Slowest relaxation of a stirred mixture of 3 species

N particles react by
2A ⇌ 2B, k = 8 forward, 2 back
A + C ⇌ 2C, k = 1 forward, 1 back
2B ⇌ 2C, k = 1 forward, 4 back
at rates k·nn′/N, or k·n(n − 1)/N for like reactants. Bound the master equation's least nonzero decay rate Δ, over all compositions, as N → ∞.

All bounds are rounded outwards (lower ones down, upper ones up). The percentage width comes from the printed bounds.

Write dp/dt = −Hp/N. Detailed balance holds at A:B:C = 1:2:1, so H is similar to a sum of positive terms hᵢⱼ, one for each pair of particles. Two particles: H = [[16,0,−4,0], [0,1,0,−2], [−16,0,6,−8], [0,−1,−2,10]] on AA,AC,BB,CC; and H = 0 on any other pair. So a pair term has norm at most 20.808.

Upper bounds. The fractions obey a′ = −16a² − ac + 4b² + c², b′ = 16a² − 6b² + 8c², c′ = ac + 2b² − 9c². Near an equilibrium, linear observables are eigenfunctions up to an error of order 1/√N, so each nonzero eigenvalue x of the linearized dynamics is at least Δ. Its matrix is minus the Jacobian. For example, by composition A:B:C,
1:2:1 has [[33,−16,−1], [−32,24,−16], [−1,−8,17]]/4, x(2x² − 37x + 140) = 0, so Δ ≤ (37 − √249)/4 ≤ 5.3051.

Lower bounds. H² sums products of pair terms that coincide (≥ 0), share one particle (T) or are disjoint (R ≥ 0). If T + tR ≥ κH for n particles and some fixed t, averaging over the n-subsets of N particles gives T + tR(n − 3)/(N − 3) ≥ κH(N − 2)/(n − 2). For large N the left side is at most H², so Δ ≥ κ/(n − 2). For n = 3, κ is the least generalized eigenvalue away from the zero mode. On the classes of connected states on which H acts:
AAA,AAC,ABB,ACC,BBC,CCC: H = [[48,0,−4,0,0,0], [0,18,0,−2,−4,0], [−48,0,6,−8,0,0], [0,−2,−2,12,0,−6], [0,−16,0,0,6,−24], [0,0,0,−2,−2,30]], T = [[1536,0,−128,0,0,0], [0,66,0,−38,−8,12], [−1536,0,128,−16,0,48], [0,−38,−4,52,16,−186], [0,−32,0,64,32,−480], [0,4,4,−62,−40,606]], (κ − 32)(19κ⁴ − 466κ³ + 1235κ² + 7584κ − 7424) = 0, κ = −3.300
AAB,ABC,BBB,BCC: H = [[16,0,−12,0], [0,1,0,−2], [−16,0,18,−8], [0,−1,−6,10]], T = [[128,0,−144,64], [0,0,0,0], [−192,0,216,−96], [64,0,−72,32]], κ²(κ − 12) = 0, κ = 0
That proves nothing.
For n = 4, t = 1, κ is the least generalized eigenvalue away from the zero mode. On the classes of connected states on which H acts:
the 9 states connected to AAAA: κ = 0.5971
AAAB,AABC,ABBB,ABCC,BBBC,BCCC: H = [[48,0,−12,0,0,0], [0,18,0,−2,−12,0], [−48,0,18,−8,0,0], [0,−2,−6,12,0,−6], [0,−16,0,0,18,−24], [0,0,0,−2,−6,30]], T + R = [[1920,0,−528,64,0,0], [0,194,0,−38,−168,204], [−2112,0,600,−112,0,48], [192,−38,−84,84,48,−186], [0,−224,0,64,312,−768], [0,68,12,−62,−192,702]], 19κ⁵ − 1530κ⁴ + 38579κ³ − 340968κ² + 930224κ + 2048 = 0, κ = −0.002200
That proves nothing.

Lower bounds on Δ as n grows. Knabe's version uses only the n-particle gap ε and the pair term's norm, and the other columns are κ/(n − 2):
n | largest matrix | gap ε of H ≥ | Knabe (ε − 20.808)/(n − 2) | t = 0 | t = 1 | t = 100 | seconds
3 | 6 | 1.007 | none | fails (≈ −3.3) | fails (≈ −3.3) | fails (≈ −3.3) | 0.01
4 | 9 | 2.277 | none | fails (≈ −1.0) | fails (≈ −0.0011) | fails (≈ −0.0011) | 0.01
5 | 12 | 3.834 | none | fails (≈ −0.13) | 0.680 | 5.12 | 0.02
7 | 20 | 8.09 | none | 0.361 | 1.31 | 5.268 | 0.03
10 | 36 | 17.4 | none | 0.537 | 2.00 | 5.287 | 0.03
15 | 72 | 40.74 | 1.53 | 0.642 | 3.03 | 5.2950 | 0.05
25 | 182 | 116.6 | 4.16 | 0.707 | 4.84 | 5.2997 | 0.2

So 5.2997 ≤ Δ ≤ 5.3051, a width of 0.10% of the upper bound. A worst state (uncertified) at n = 25, t = 100 has mean composition 25:48:27%, against 25:50:25% for the best equilibrium above.